A moment hierarchy for spins 1/2 on an elongated pentagonal orthobicupola

All 30 sites have spin s = 1/2. H = Σ J Sᵢ·Sⱼ over 60 bonds:
J = 1 on the path 1–2–…–10, the path 11–12–…–20, the path 21–22–…–25, the path 26–27–…–30, 1–10, 1–11, 1–21, 2–12, 2–21, 3–13, 3–22, 4–14, 4–22, 5–15, 5–23, 6–16, 6–23, 7–17, 7–24, 8–18, 8–24, 9–19, 9–25, 10–20, 10–25, 11–20, 11–26, 12–26, 13–27, 14–27, 15–28, 16–28, 17–29, 18–29, 19–30, 20–30, 21–25, 26–30
It has 1.1×10⁹ states and 20 site symmetries. Enclose its ground-state energy E₀.

Bounds are rounded outwards (lower ones down, upper ones up). Gaps and percentages come from the printed bounds.

Luttinger–Tisza. As a matrix, J + diag(μ) ⪰ 0 for μ = 3 on {1…20} and 2.62 on {21…30}. Then H + ½Σ μSᵢ² is a sum of squares, and E₀ ≥ −½Σ μ s(s+1) = −½(20×3×0.75 + 10×2.62×0.75) ≥ −32.325. With s² instead, unentangled states have ⟨H⟩ ≥ −10.775.

Or split H into solvable pieces and their symmetry images, and add up the minima. S(A) sums the spins on the sites A:
  0.5 S₁·S(2,10,11,21) ≥ −0.5×(1/2)×(2 + 1) = −0.75 [20 images]
  0.5 S₂₁·S(1,2,22,25) ≥ −0.5×(1/2)×(2 + 1) = −0.75 [10 images]
Pairs in several pieces get their full J: 2×0.5 = 1 on 1–2, 1–10, 1–11, 1–21, 21–22 (and pairs equivalent by symmetry). So E₀ ≥ −20×0.75 − 10×0.75 = −22.5. Luttinger–Tisza's optimum would make 0.5 S₁·S(2,10,11,21) ≈ −1.13, below its minimum.

Singlets on 1–21, 2–12, 3–22, 4–14, 5–23, 6–16, 7–24, 8–18, 9–25, 10–20, 11–26, 13–27, 15–28, 17–29, 19–30 give E₀ ≤ −15×0.75 = −11.25.

Matrix-product states of spin 0 keeping 10, 30, 100 and 300 multiplets (32 s) certify E₀ ≤ −16.266, −16.815, −16.977 and −16.994. From below, minimize ⟨H⟩ over moments that obey ⟨O†O⟩ ≥ 0 for O in a growing span of operators, and two commutator conditions that any ground state meets. Quadratics are Sᵢ·Sⱼ, Sᵢ×Sⱼ and the symmetric traceless tensors SᵢᵃSⱼᵇ. Gaps are relative to the best trial energy, −16.994:
  the identity and the 30 spins, which is Luttinger–Tisza with the best μ (30 moments, <0.1 s): E₀ ≥ −32.318, gap 90%
  + quadratics on the 60 bonds (321 moments, 0.2 s): E₀ ≥ −18.586, gap 9.4%
  + quadratics on 170 pairs within distance 2 (1799 moments, 8 s): E₀ ≥ −18.307, gap 7.7%
  + ⟨[H, Sᵢ·Sⱼ×Sₖ]⟩ = 0 on connected sites (1799 moments, 6 s): E₀ ≥ −18.296, gap 7.7%
  + ⟨[O†, [H, O]]⟩ ≥ 0 on bonds (1799 moments, 6 s): E₀ ≥ −18.041, gap 6.2%
So −0.6014 ≤ E₀/30 ≤ −0.5664. Entanglement gains at least −10.775 + 16.994 = 6.219, and the enclosure's width, 1.047, is 17% of that.

The quadratics gain 14.011 in reaching −18.307. That bound falls to −18.421 (under 1% of the gain lost) without Sᵢ·Sⱼ, falls to −18.795 (3% of the gain lost) without Sᵢ×Sⱼ and falls to −18.314 (under 1% of the gain lost) without the tensors.

Uncertified mean ⟨Sᵢ·Sⱼ⟩ in the last relaxation (trial state in brackets), for 140 of the 435 pairs:
  distance 1: −0.148 (−0.100) on 10 pairs like 1–2, −0.427 (−0.409) on 10 pairs like 1–10, −0.423 (−0.445) on 10 pairs like 1–11, −0.222 (−0.213) on 20 pairs like 1–21, −0.363 (−0.320) on 10 pairs like 21–22
  distance 2: 0.074 (0.037) on 20 pairs like 1–3, 0.098 (0.068) on 10 pairs like 1–12
  distance 3: −0.121 (−0.049) on 10 pairs like 1–4
  distance 4: 0.103 (0.034) on 20 pairs like 1–5
  distance 5: −0.102 (−0.034) on 20 pairs like 1–15
The pieces' gap of 32% arises as the trial state's unrounded correlations give 0.5 S₁·S(2,10,11,21) ≈ −0.58 against −0.75 and 0.5 S₂₁·S(1,2,22,25) ≈ −0.53 against −0.75.

With ⟨H⟩ at most the trial energy, quadratics and commutators certify that in any ground state ⟨Sᵢ·Sⱼ⟩, averaged over the 10 pairs like 1–2, is in [−0.421, 0.128], which leaves its sign open. Likewise S(S+1) ≤ 14.1, so the total spin is at most 3.